Zero-energy scattering off a soft barrier

(a) In three dimensions H = −∇² + V (ħ²/2m = 1), with V = 12 + 12r − 24r² for r < 1 and V = 0 beyond. The regular zero-energy solution with ℓ = 0 has the radial part 1 − a/r outside. Enclose a.
(b) As in (a), with V = 12 + 24r − 36r² in place of 12 + 12r − 24r².

Bounds are rounded outwards (lower ones down, upper ones up). Gaps and percentages come from the rounded numbers as printed.

(a) Write that part as f. Then f + Kf = 1, where K takes each rⁿ in Vf to (n + 3 − rⁿ⁺²)/((n + 2)(n + 3)). K is positive for the product (f, g) = ∫Vfg r²dr, and a = (1, (1 + K)⁻¹1). The Born terms are mₖ = (1, Kᵏ1).

m₀ = (1, 1) = 4 + 3 − 24/5 = 11/5. As K ≥ 0, a ≤ 11/5 = 2.2.

K1 = 4 − 2r² − r³ + 6r⁴/5, so m₁ = (1, K1) = 16 + 12 − 24 − 6 + 36/5 + 24/5 − 16/5 = 34/5. Schwinger's a ≥ 2(1, g) − (g, (1 + K)g) with constant g gives a ≥ m₀²/(m₀ + m₁) = (11/5)²/9 = 121/225 > 0.5377.

m₂ = (K1, K1) = 64 + 48 − 576/5 − 48 + 2256/35 + 252/5 − 36 − 426/25 + 1992/275 + 156/25 − 864/325 = 536594/25025. The same step on m₀ − a = (1, K(1 + K)⁻¹1) gives a ≤ m₀ − m₁²/(m₁ + m₂) = 11/5 − (34/5)²/(706764/25025) < 0.5628.

So 0.5377 ≤ a ≤ 0.5628, a gap of 4.5% of a itself. Numerically (uncertified) a ≈ 0.55679. On the same scale the lower bound misses it by 3.4%, and the upper bounds 2.2000 and 0.5628 by 295% and 1.1%. The partial sums of the Born series Σ(−1)ᵏmₖ are 2.20, −4.60 and 16.8, and it diverges, since its terms have begun to grow.

(b) m₀ = (1, 1) = 4 + 6 − 36/5 = 14/5. As K ≥ 0, a ≤ 14/5 = 2.8.

K1 = 5 − 2r² − 2r³ + 9r⁴/5, so m₁ = (1, K1) = 20 + 30 − 204/5 − 12 + 228/35 + 72/5 − 36/5 = 382/35. Schwinger's a ≥ 2(1, g) − (g, (1 + K)g) with constant g gives a ≥ m₀²/(m₀ + m₁) = (14/5)²/(96/7) = 343/600 > 0.571.

m₂ = (K1, K1) = 100 + 150 − 228 − 120 + 72 + 168 − 1064/15 − 1128/25 − 468/275 + 702/25 − 2916/325 = 464956/10725. The same step on m₀ − a = (1, K(1 + K)⁻¹1) gives a ≤ m₀ − m₁²/(m₁ + m₂) = 14/5 − (382/35)²/(4074082/75075) < 0.605.

So 0.571 ≤ a ≤ 0.605, a gap of 5.7% of a itself. Numerically (uncertified) a ≈ 0.5957. On the same scale the lower bound misses it by 4.1%, and the upper bounds 2.800 and 0.605 by 370% and 1.6%. The partial sums of the Born series Σ(−1)ᵏmₖ are 2.80, −8.11 and 35.2, and it diverges, since its terms have begun to grow.